12 repelling beads joined by 11 springs into a tree

Classical beads a to l move in three dimensions. Each of the springs ab, bc, bk, bl, cd, ch, cj, de, df, dg, hi has the energy r²/2, and each of the 66 pairs of beads adds 1/r², r being their distance. Springs can cross. Enclose the lowest energy E₀.

Bounds are rounded outwards (lower ones down, upper ones up), the best c down, and energies in other dimensions up. Unless stated otherwise, gaps come from the printed bounds, and shares of the gap are rounded so that they add up.

For any w > 0, 1/r² ≥ m(w) − wr²/2 with m = √(2w), and equality at w = 2/r⁴. Giving each pair a weight w leaves Σ m(w) plus a quadratic form in the positions, with the matrix Ω = L − L(w), where L is the springs' graph Laplacian and L(w) that of the weights. So Ω ⪰ 0 proves E₀ ≥ Σ m(w).

Equal weights. The degrees are 1, 4, 4, 4, 1, 1, 1, 2, 1, 1, 1, 1, and det(λ − L) = λ(λ − 1)⁴(λ² − 5λ + 1)(λ⁵ − 13λ⁴ + 57λ³ − 100λ² + 64λ − 12). Its lowest nonzero root, 0.2087, must cover the eigenvalue 12w of L(w), so w = 0.01739 (rounded down) and E₀ ≥ 12.30.

Paths. There are 11, 19, 21, 15 pairs at graph distances D = 1, 2, 3, 4. Try w = c/D⁴. By Cauchy–Schwarz a pair's r² is at most D times the sum of r² along a shortest path, so it loads each spring there by c/D³, shared equally among such paths. The loads, divided by c, are
bc cd: 1 + 6/8 + 13/27 + 12/64 = 2.419
ch: 1 + 4/8 + 9/27 + 6/64 = 1.9271
cj: 1 + 3/8 + 7/27 = 1.6343
ab bk bl de df dg: 1 + 3/8 + 3/27 + 4/64 = 1.5486
hi: 1 + 1/8 + 3/27 + 6/64 = 1.3299
Loads up to 1 keep Ω ⪰ 0, so c ≈ 0.4134. The unrounded c gives m ≈ 0.9093, 0.2273, 0.1010, 0.0568 and E₀ ≥ 17.29. Testing Ω directly allows c = 0.5446, for 19.85.

Free weights. E is convex in the Gram matrix of the beads, so its minimum in 11 dimensions is easy to find, and its unrounded distances give the best w, here rounded down.
pairs | D | r | w | m | r in 3D
ab bk bl de df dg | 1 | 1.370 | 0.567 | 1.0649 | 1.37
bc cd | 1 | 1.687 | 0.246 | 0.7014 | 1.70
ch | 1 | 1.483 | 0.413 | 0.9088 | 1.48
cj | 1 | 1.372 | 0.564 | 1.0621 | 1.37
hi | 1 | 1.283 | 0.738 | 1.2149 | 1.28
ac ce cf cg ck cl | 2 | 2.645 | 0.0408 | 0.2857 | 2.67–2.69
ak al ef eg fg kl | 2 | 2.066 | 0.109 | 0.4669 | 2.02–2.05
bd | 2 | 3.002 | 0.0246 | 0.2218 | 3.06
bh dh | 2 | 2.603 | 0.0435 | 0.2950 | 2.61
bj dj | 2 | 2.415 | 0.0588 | 0.3429 | 2.41
ci | 2 | 2.765 | 0.0342 | 0.2615 | 2.76
hj | 2 | 2.177 | 0.089 | 0.4219 | 2.16
ad be bf bg dk dl | 3 | 3.810 | 0.00948 | 0.1377 | 3.64–4.28
ah eh fh gh hk hl | 3 | 3.408 | 0.0148 | 0.1720 | 3.13–3.87
aj ej fj gj jk jl | 3 | 3.224 | 0.0185 | 0.1924 | 2.95–3.69
bi di | 3 | 3.712 | 0.0105 | 0.1449 | 3.71
ij | 3 | 3.256 | 0.0178 | 0.1887 | 3.24
ae af ag ek el fk fl gk gl | 4 | 4.536 | 0.00472 | 0.0972 | 3.72–5.36
ai ei fi gi ik il | 4 | 4.385 | 0.0054 | 0.1039 | 3.94–5.04
Ω has the diagonal 0.112, 1.887, 2.252, 1.887, 0.112, 0.112, 0.112, 0.584, 0.157, 0.101, 0.112, 0.112, and exact elimination finds only the positive pivots 0.112, 0.211, 0.554, 1.25, 0.003, 0.003, 0.002, 0.04, 0.0004, 0.0004, 0.001. So E₀ ≥ 22.66. Weights of 14 digits (0.02 s) give 22.684, and with the best of 150 descents in 3D,
22.684 ≤ E₀ ≤ 22.776.

Relative to the upper bound, the gap is 46% with equal weights, 24% with paths, 13% with the best c and 0.40% with free weights. The relaxed optimum spans 7 dimensions (numerically), with Σx² = 31.1, 15.1, 3.13, 2.13, 2.13, 2.13, 2.13 along its principal axes. The trial has Σx² = 33.6, 18.4, 7.12. Of the gap, from unrounded values, 0.7% is the quadratic form Ω, and the tangents lose 99.3%, led by the rows of ae (26.9%), aj (24.4%) and ah (20.0%). The best energies found in 1D (45.181) and in 2D (23.627) obey the same bound.